The scattering parameter of the logarithmic potential in four dimensions, ℓ = 0, bounded by its Born series

In the continuum in four dimensions, H = −∇² + g v(r) (ħ = 1, mass ½), with v(r) = −ln r for r < 1 and v = 0 beyond. At zero energy and ℓ = 0 the radial function R approaches 1 − a/r². How tightly do N Born terms confine a at g = −12.6 and g = 80, and what changes with ℓ = 1?

Bounds are rounded outwards (lower ones down, upper ones up), as is the limit on the eigenvalues x, but coefficients in formulas go to the nearest. Percentages, except shares of μ, come from the printed numbers.

Expand R = Σ(−g)ⁿfₙ from the free solution f₀ = 1. Later orders are bounded and solve −fₙ₊₁″ − 3fₙ₊₁′/r = v fₙ with fₙ₊₁′(1) = −2fₙ₊₁(1). Then a = m₀g − m₁g² + m₂g³ − …, with mₙ = fₙ₊₁(1).

v f₀ = −ln(r)
f₁ = 1/8 − 3r²/32 + r² ln(r)/8
m₀ = 1/32 = 0.03125
v f₁ = −ln(r)/8 + 3r² ln(r)/32 − r² ln²(r)/8
f₂ = 11/1024 − 3r²/256 + r² ln(r)/64 + 83r⁴/27648 − 19r⁴ ln(r)/2304 + r⁴ ln²(r)/192
m₁ = 7/3456 ≈ 0.002025463
v f₂ = −11 ln(r)/1024 + 3r² ln(r)/256 − r² ln²(r)/64 − 83r⁴ ln(r)/27648 + 19r⁴ ln²(r)/2304 − r⁴ ln³(r)/192
f₃ = 547/663552 − 33r²/32768 + 11r² ln(r)/8192 + 83r⁴/221184 − 19r⁴ ln(r)/18432 + r⁴ ln²(r)/1536 − 1031r⁶/21233664 + 181r⁶ ln(r)/884736 − 59r⁶ ln²(r)/221184 + r⁶ ln³(r)/9216
m₂ = 1019/7077888 ≈ 0.0001439695
m₃ ≈ 0.00001043863, m₄ ≈ 7.606082×10⁻⁷, m₅ ≈ 5.549351×10⁻⁸, m₆ ≈ 4.050187×10⁻⁹

These are moments of a positive measure μ on the eigenvalues x of the Birman–Schwinger kernel K = √v (−∇²)⁻¹ √v, and a = ∫ g dμ/(1 + gx). Here Tr K = 1/8 = 0.125 and Tr K² = 3/512 ≈ 0.0058594, which exceeds each x², so 0 < x < 1/13. For g > −13, Jensen's inequality for dμ shows that (g/32)/(1 + 7g/108) is below a for repulsion and above it for attraction. For x dμ it gives a ≤ g/32 − (7g²/3456)/(1 + 1019g/14336). For (1 − 13x)dμ, whose mean is (m₁ − 13m₂)/(m₀ − 13m₁) = 1089/34816, it gives a ≥ (4624g/557793)/(1 + 1089g/34816) + 0.0229602g/(1 + g/13). With m₀m₂ − m₁² = 2425/6115295232, m₀m₃ − m₁m₂ ≈ 3.4602×10⁻⁸ and m₁m₃ − m₂² ≈ 4.1584×10⁻¹⁰, the two-point Gauss rule sharpens the first formula to (g/32 + 0.000701378g²)/(1 + 0.0872589g + 0.00104865g²). Decimals are shown rounded, while these formulas, the Born sums and the bounds use unrounded ones. The tables use such rules for N moments, fixing nodes at the ends of the range as needed (Radau, Lobatto), and gaps are relative to a as found by direct integration.

At g = −12.6 the sector has no bound state, since 12.6 < 13:
N | Born sum | lower | upper | gap
1 | −0.3937 | −12.80 | −0.39 | 290%
2 | −0.7153 | −10.85 | −2.14 | 204%
3 | −1.003 | −9.58 | −3.47 | 143%
4 | −1.266 | −8.47 | −4.213 | 99.6%
5 | −1.508 | −5.48 | −4.2681 | 28%
6 | −1.730 | −4.43 | −4.27369 | 3.7%
7 | −1.934 | −4.2793 | −4.2738728 | 0.13%
Direct integration (uncertified) gives −4.2738820, so the four-term sum misses by 70% and the Gauss rule by 1.4%.

At g = 80 the series diverges, its radius being below m₀/m₁ ≈ 15.43:
N | Born sum | lower | upper | gap
1 | 2.500 | 0.349 | 2.50 | 446%
2 | −10.46 | 0.404 | 0.688 | 59%
3 | 63.25 | 0.446 | 0.562 | 24%
4 | −364.3 | 0.4756 | 0.529 | 11%
5 | 2128 | 0.4772 | 0.4854 | 1.7%
6 | −12420 | 0.48218 | 0.4847 | 0.52%
7 | 72520 | 0.48223 | 0.482522 | 0.061%
Direct integration (uncertified) gives 0.482456, so the upper bound has 87% of the slack at N = 4. The hard sphere's a ≤ 1 beats the upper bound up to N = 1.

With ℓ = 1, R approaches r − a/r³, R/r = Σ(−g)ⁿfₙ, f₀ = 1 and −fₙ₊₁″ − 5fₙ₊₁′/r = v fₙ with fₙ₊₁′(1) = −4fₙ₊₁(1):
v f₀ = −ln(r)
f₁ = 1/16 − r²/18 + r² ln(r)/12
m₀ = 1/144 ≈ 0.006944444
v f₁ = −ln(r)/16 + r² ln(r)/18 − r² ln²(r)/12
f₂ = 11/4608 − r²/288 + r² ln(r)/192 + 5r⁴/4096 − 17r⁴ ln(r)/4608 + r⁴ ln²(r)/384
m₁ = 5/36864 ≈ 0.0001356337
v f₂ = −11 ln(r)/4608 + r² ln(r)/288 − r² ln²(r)/192 − 5r⁴ ln(r)/4096 + 17r⁴ ln²(r)/4608 − r⁴ ln³(r)/384
f₃ = 1183/15925248 − 11r²/82944 + 11r² ln(r)/55296 + 5r⁴/65536 − 17r⁴ ln(r)/73728 + r⁴ ln²(r)/6144 − 2293r⁶/155520000 + 11167r⁶ ln(r)/165888000 − 133r⁶ ln²(r)/1382400 + r⁶ ln³(r)/23040
m₂ = 5333/1658880000 ≈ 3.214820×10⁻⁶
m₃ ≈ 8.090856×10⁻⁸
Now Tr K = 1/16 = 0.0625 and Tr K² = 1/1152 ≈ 0.00086806, so 0 < x < 1/33. For g > −33, 0.00407995g/(1 + 16337g/1365000) + 0.00286449g/(1 + g/33) ≤ a ≤ g/144 − (5g²/36864)/(1 + 5333g/225000). At g = −12.6 that is −0.11893 ≤ a ≤ −0.11820, around the integrated −0.118486, a gap of 0.62% instead of 143%. The Gauss rule (g/144 + 0.0000867842g²)/(1 + 0.0320282g + 0.000162616g²) gives a ≤ −0.118474. Numerically, the largest x is 1/38.32 instead of 1/13.70, and its share of μ 64% instead of 86%.